Temple and Schur bounds for Fe₄ as a sulfide-bridged cubane

All 4 sites are Fe³⁺ (s = 5/2). H = Σ J Sᵢ·Sⱼ over 6 bonds (model values, cm⁻¹):
J = 220 on 1–2
J = 200 on 1–3, 1–4, 2–3, 3–4
J = 170 on 2–4
Bound E(S), the lowest energy of total spin S, and find the ground state's spin.

Bounds are rounded outwards (lower ones down, upper ones up), and the squared elements w and the terms of Schur's sum are rounded up. Errors and differences come from the printed numbers.

With S(…) summing spins, H is H₀ = 170 S₂·S₄ + 200 S₁·S(2,4) + 200 S(1,2,4)·S₃ plus V = 20 S₁·S₂. If S(2,4) and S(1,2,4) have spins a and b, H₀ has Kambe's levels ε = −15 a(a+1) + 100 S(S+1) − 3237.5. Also 20 S₁·S₂ ≥ −20×(5/2)×(5/2 + 1) = −175.

By Weyl, a sector's nth level is at least its nth ε − 175; ρ is this bound for n = 2. Its first Kambe state has ⟨H⟩ = η ≥ E, where each bond of V adds J × projection factors × the dot product of the groups it joins. V's squared elements w to other states follow from 6j symbols, and only nonzero ones are listed. Temple gives E ≥ η − Σw/(ρ − η) if η < ρ. The Schur complement gives E ≥ L if L < ρ and Σ w/(ε − 175 − L) ≤ η − L.

S = 0, 6 multiplets: (a, b) = (5, 5/2) at ε = −3687.5, (4, 5/2) at −3537.5, (3, 5/2) at −3417.5, (2, 5/2) at −3327.5, …
  η = −3687.5 + 20×(1/2)×(−15) = −3837.5, and ρ = −3712.5.
  To (4, 5/2) at −3537.5: w = 20²×275/144 < 763.9
  Temple: E ≥ −3837.5 − 763.9/125 ≥ −3843.62.
  Schur: L = −3843.34 works, as 763.9/130.84 ≤ 5.839 ≤ 5.84.

S = 1, 15 multiplets: (a, b) = (5, 5/2) at ε = −3487.5, (5, 7/2) at −3487.5, (4, 3/2) at −3337.5, (4, 5/2) at −3337.5, …
  η = −3487.5 + 20×(1/2)×(−15) = −3637.5. The lowest ε is degenerate, so Weyl's E ≥ −3662.5 stands.

Diagonalization certifies −3841.3834 ≤ E(0) ≤ −3841.3833. Errors from that upper end, relative to η − E ≈ −3837.5 + 3841.3833 = 3.8833, with Schur and Ritz keeping the lowest Kambe states exactly:
  Weyl: ≥ −3862.5 (544%)
  Temple: ≥ −3843.62 (58%)
  1 state: ≥ −3843.34 (50%), ≤ −3837.5 (100%)
  2 states: ≥ −3841.443 (1.5%), ≤ −3841.24 (3.7%)
  3 states: ≥ −3841.3850 (0.044%), ≤ −3841.3795 (0.098%)
Second-order perturbation theory, −3837.5 − 763.9/150 ≈ −3842.59, is too low by 31% of η − E.

For other spins Weyl gives E(2) ≥ −3262.5 from (5, 5/2), E(3) ≥ −2662.5 from (5, 5/2), E(4) ≥ −1862.5 from (5, 5/2), and no less for the rest. So S = 0 is lowest, by between −3662.5 + 3841.3833 = 178.8833 and −3637.5 + 3841.3834 = 203.8834 cm⁻¹.